Making a bootstrap see the offset charge of a loop of three Josephson junctions

Superconducting islands 1 and 2 and the ground, 0, are joined by the junctions 1–0, 1–2 (area 0.5, flux phase π) and 2–0. A junction of the default area, 1, has capacitance C and Josephson energy 0.25, in units of e²/2C. A further capacitance 2C joins 1–2. H = 4(n − g)ᵀc⁻¹(n − g) + V, where c is the capacitance matrix in units of C, nⱼ = −i ∂/∂φⱼ counts Cooper pairs, with no cut-off, the offset charges are g = (0.3, 0.5), and
  V = −0.25 cos φ₁ − 0.25 cos φ₂ + 0.125 cos(φ₁ − φ₂).
Bound the ground energy E₀.

Bounds, including those on the charging energy, ε and the shift, are rounded outwards (lower ones down, upper ones up). Gaps and percentages come from the printed numbers.

Here c = [3.5, −2.5; −2.5, 3.5], so the charging energy at g = 0 is (7n₁² + 10n₁n₂ + 7n₂²)/3. With the offsets it is (175n₁² + 250n₁n₂ + 175n₂² − 230n₁ − 250n₂ + 97)/75. With uⱼ = exp(iφⱼ), n − g has the same commutators as n, so squares alone can't prove more than the ground energy at g = 0. But charges are integers, which makes each of these products P nonnegative:
  n₁(n₁ − 1), n₂(n₂ − 1), (n₁ + n₂)(n₁ + n₂ − 1), (n₁ − n₂)(n₁ − n₂ + 1)

Subtracting
  0.1n₁(n₁ − 1) + 0.8n₂(n₂ − 1) + 0.3(n₁ + n₂)(n₁ + n₂ − 1)
leaves the charging energy (290n₁² + 410n₁n₂ + 185n₂² − 400n₁ − 335n₂ + 194)/150, which is at least 0.2603 for all real n. Its offset can only raise the energy, so E₀ ≥ 0.2603 + min ε, where ε is the local energy of any exp F under (58n₁² + 82n₁n₂ + 37n₂²)/30 + V. Take
  F = 0.12 cos φ₁ + 0.17 cos φ₂ − 0.14 cos(φ₁ − φ₂)
  ∂₁F = −0.12 sin φ₁ + 0.14 sin(φ₁ − φ₂)
  ∂₂F = −0.17 sin φ₂ − 0.14 sin(φ₁ − φ₂)
  ε = (−21593 − 12704 cos φ₁ − 18488 cos φ₂ + 8352 cos 2φ₁ + 16728 cos(φ₁ + φ₂) + 21872 cos(φ₁ − φ₂) + 10693 cos 2φ₂ − 5712 cos(2φ₁ − φ₂) + 1904 cos(φ₁ − 2φ₂) + 2548 cos(2φ₁ − 2φ₂))/600000
A sum of squares proves ε ≥ −0.087, so E₀ ≥ 0.1733. On the charge states (−1, 1), (0, 0), (0, 1), (1, 0), (1, 1),
  H = [2.36, 0.0625, −0.125, 0, 0; 0.0625, 97/75, −0.125, −0.125, 0; −0.125, −0.125, 22/75, 0.0625, −0.125; 0, −0.125, 0.0625, 0.56, −0.125; 0, 0, −0.125, −0.125, 217/75],
and the vector (0.06, 0.1, 1, −0.15, 0.04) gives E₀ ≤ 0.2595.

Level L imposes ⟨O†O⟩ ≥ 0 on products of up to L of V's exponentials, or up to L − 1 and one charge, and ⟨O†PO⟩ ≥ 0 on products of up to L − 1. The duals are checked exactly. The gap is the distance to the best upper bound, relative to the shift E₀(g) − E₀(0) ≈ 0.284.

L | free moments | lower bound without P | with P | gap | seconds
1 | 20 | −0.053 | 0.204 | 0.18 | 0.03
2 | 98 | −0.02961 | 0.25376 | 9.7×10⁻⁴ | 0.4
3 | 248 | −0.02951900 | 0.25403362 | 2.8×10⁻⁶ | 11

A trial state with all |nⱼ| ≤ 15 gives E₀ ≤ 0.25403442. At g = 0, the last bound without P and a similar trial state put E₀(0) in [−0.02951900, −0.02951874], so the shift lies in [0.28355236, 0.28355342].

kept at level 2 (selected cases) | lower bound | part of the full gain
no P | −0.0297 | 0%
only ⟨P⟩ ≥ 0 | 0.2364 | 93.9%
only single islands' P | 0.2325 | 92.5%
only P = n₁(n₁ − 1) | 0.0710 | 35.5%
only P = n₂(n₂ − 1) | 0.2271 | 90.6%
only P = (n₁ + n₂)(n₁ + n₂ − 1) | 0.0474 | 27.2%
everything | 0.2537 | 100%

The last optimum without P has ⟨n⟩ = g, and its least ⟨P⟩ is ⟨n₂(n₂ − 1)⟩ = −0.24, which no integer charge allows.

As the first offset varies:

g₁ | E₀, from level 2 and a trial state
0 | [0.44455, 0.44477]
0.1 | [0.38005, 0.38034]
0.2 | [0.29964, 0.29997]
0.4 | [0.24675, 0.24693]